Ising model on the three-layer bcc(100) film, with J₁, J₂, J₂″ and J₃

The infinite three-layer bcc(100) film consists of the integer points (x, y, z) with x ≡ y ≡ z mod 2 and z = 0, 2 (type A) or 1 (type B), with metric R² = x² + y² + z². Each site has a spin σ = ±1, and H = Σ J σᵢσⱼ, counting each pair once, with couplings labelled by symmetry class.

class | R² | example | pairs per site
1 | 3 | (0,0,0) to (1,1,1), A–B | 8/3
2 | 4 | (0,0,0) to (2,0,0), A–A, Δz = 0 | 4/3
2″ | 4 | (0,0,0) to (0,0,2), A–A, Δz = ±2 | 1/3
3 | 8 | (0,0,0) to (2,0,2), A–A, Δz = ±2 | 4/3

Bound the ground-state energy per site, E₀, for (J₁, J₂, J₂″, J₃) = (2, 1, 2, 1), (−3, 2, 1, 1), (3, 3, 1, 1) and (3, 1, −1, 1).

With spatial averages C = ⟨σᵢσⱼ⟩, the energy per site is E = (8/3)J₁C₁ + (4/3)J₂C₂ + (1/3)J₂″C₂″ + (4/3)J₃C₃. An inequality that holds in every state of a small cluster can be averaged over all the cluster's symmetry images. That makes it a linear constraint on these moments in any configuration, periodic or not. Below, a, b, c, … are the values on a cluster's sites, in order, and brackets give the classes of their pairs. Each step adds a constraint that the last optimum violates, and minimizes E again. The steps were picked from a wider search, with the final certificate known.

For (2, 1, 2, 1), E = (16/3)C₁ + (4/3)C₂ + (2/3)C₂″ + (4/3)C₃. Term by term, E ≥ −26/3 at the moments (C₁, C₂, C₂″, C₃) = (−1, −1, −1, −1).
On the triangle a (0,0,0), b (1,1,1), c (2,0,2) [ab, bc in class 1; ac in 3], ⟨(a+b+c)²⟩ = 3 + 4C₁ + 2C₃ ≥ 1, as the sum is odd, so L₁ = 1 + 2C₁ + C₃ ≥ 0. It was −2 at the last optimum; now linear programming gives E ≥ −6 at (−1, −1, −1, 1).
On the triangle a (0,0,0), b (2,0,0), c (1,1,1) [ac, bc in 1; ab in 2], (a+b+c)² ≥ 1 gives L₂ = 1 + 2C₁ + C₂ ≥ 0. It was −2; now E ≥ −10/3 at (−1, 1, −1, 1).
On (0,0,0), (1,1,1), (0,0,2) [ab, bc in 1; ac in 2″], (a+b+c)² ≥ 1 gives L₃ = 1 + 2C₁ + C₂″ ≥ 0. It was −2, but (0, −1, −1, −1) still reaches −10/3.
On (0,0,0), (2,0,0), (0,0,2) [ab in 2; ac in 2″; bc in 3], (a+b+c)² ≥ 1 gives L₄ = 1 + C₂ + C₂″ + C₃ ≥ 0. It was −2; now E ≥ −26/9 at (−1/3, −1/3, −1/3, −1/3).
On a (0,0,0), b (2,0,0), c (1,1,1), d (0,0,2), e (2,0,2) [ac, bc, cd, ce in 1; ab, de in 2; ad, be in 2″; ae, bd in 3], ⟨(a+b+c+d+e)²⟩ = 5 + 8C₁ + 4C₂ + 4C₂″ + 4C₃ ≥ 1, so L₅ = 1 + 2C₁ + C₂ + C₂″ + C₃ ≥ 0. It was −2/3; now E ≥ −8/3 at (−1/2, 0, 0, 0).
The certificate is E + 8/3 = L₁ + L₂ + (1/3)L₃ + (1/3)L₅, in which no term is negative. From above, a search of periodic cells suggests σ = −1 only where 2x + 2y + z ≡ 0, 1, 5 mod 8 (6-site cell). Per cell 12 of 16, 4 of 8, 1 of 2 and 4 of 8 pairs are antiparallel, which matches the optimum, so E₀ = −8/3.
Relative to the ordering energy (a uniformly random configuration’s energy minus this one’s), 8/3, the gap went 225%, 125%, 25%, 25%, 8.3%, 0, and dropping one constraint reopens it to 75% (L₁), 75% (L₂), 25% (L₃) or 8.3% (L₅). For general couplings the multipliers are (4J₁ − 4J₂ − J₂″ + 4J₃)/6 on L₁, (4J₁ + 4J₂ − J₂″ − 4J₃)/6 on L₂, (4J₁ − 4J₂ + J₂″ − 4J₃)/6 on L₃ and (4J₂ + J₂″ + 4J₃ − 4J₁)/6 on L₅. Varying J₂ alone, the proof holds for 1/2 ≤ J₂ ≤ 3/2. Below 1/2 the structure is beaten by σ = −1 on type A and σ = +1 on type B, with moments (−1, 1, 1, 1). Above 3/2 it is beaten by σ = −1 only where 2x + 2y + z ≡ 0, 2 mod 8 (6-site cell), with moments (0, −1, 1, −1).

For (−3, 2, 1, 1), E = −8C₁ + (8/3)C₂ + (1/3)C₂″ + (4/3)C₃. With L₁ to L₅, E ≥ −35/3 at (1, −1, 1, −1).
On the sites of L₂, (a+b−c)² ≥ 1 gives L₆ = 1 − 2C₁ + C₂ ≥ 0. It was −2; now E ≥ −7 at (1, 1, −1, −1).
On the sites of L₁, (a−b+c)² ≥ 1 gives L₇ = 1 − 2C₁ + C₃ ≥ 0. It was −2; now E ≥ −13/3 at (1, 1, −1, 1).
On the sites of L₃, (a−b+c)² ≥ 1 gives L₈ = 1 − 2C₁ + C₂″ ≥ 0. It was −2; now E ≥ −37/9 at (1/3, −1/3, −1/3, −1/3).
On the sites of L₅, ⟨(a+b−c+d+e)²⟩ = 5 − 8C₁ + 4C₂ + 4C₂″ + 4C₃ ≥ 1, so L₉ = 1 − 2C₁ + C₂ + C₂″ + C₃ ≥ 0. It was −2/3; now E ≥ −4 at (1/2, 0, 0, 0).
The certificate is E + 4 = (5/2)L₆ + (7/6)L₇ + (1/6)L₈ + (1/6)L₉. Take σ = +1 only where 2x + 2y + z ≡ 0 mod 8 (6-site cell). Per cell 4 of 16, 4 of 8, 1 of 2 and 4 of 8 pairs are antiparallel, which matches the optimum, so E₀ = −4.
Relative to the ordering energy, 4, the gap went 192%, 75%, 8.3%, 2.8%, 0, and dropping one constraint reopens it to 125% (L₆), 58% (L₇), 8.3% (L₈) or 2.8% (L₉). As C₂″ = −(1/2)L₆ − (1/2)L₇ + (1/2)L₈ + (1/2)L₉, any configuration within ε of E₀ has −(3/7)ε ≤ C₂″ ≤ 3ε.

For (3, 3, 1, 1), E = 8C₁ + 4C₂ + (1/3)C₂″ + (4/3)C₃. With L₁ to L₉, E ≥ −5 at (0, −1, 1, −1).
The certificate is E + 5 = (8/3)L₂ + (4/3)L₅ + (1 − C₂″). Take σ = −1 only where 2x + 2y + z ≡ 0, 2 mod 8 (6-site cell). Per cell 8 of 16, 8 of 8, 0 of 2 and 8 of 8 pairs are antiparallel, which matches the optimum, so E₀ = −5.
Relative to the ordering energy, 5, dropping one constraint reopens the gap to 107% (L₂). Dropping just L₅ costs nothing. In this structure (1,3,1) and (1,1,1) and their periodic copies can each change at no cost, and no two share a term, so the residual entropy is at least (1/3) ln 2 per site.

For (3, 1, −1, 1), E = 8C₁ + (4/3)C₂ − (1/3)C₂″ + (4/3)C₃. With L₁ to L₉, E ≥ −17/3 at (−1, 1, 1, 1).
The certificate is E + 17/3 = (4/3)L₁ + (4/3)L₂ + (8/3)(1 + C₁) + (1/3)(1 − C₂″). Take σ = −1 on type A and σ = +1 on type B. Per cell 8 of 8, 0 of 4, 0 of 1 and 0 of 4 pairs are antiparallel, which matches the optimum, so E₀ = −17/3.
Relative to the ordering energy, 17/3, dropping one constraint reopens the gap to 47% (L₁) or 47% (L₂). For general couplings the multipliers are 4J₃/3 on L₁, 4J₂/3 on L₂, (8J₁ − 8J₂ − 8J₃)/3 on (1 + C₁) and −J₂″/3 on (1 − C₂″). Varying J₃ alone, the proof holds for 0 ≤ J₃ ≤ 2. Above 2 the structure is beaten by σ = −1 only where 2x + 2y + z ≡ 0, 2 mod 8 (6-site cell), with moments (0, −1, 1, −1).

The searches whose results were kept took 0.6 s.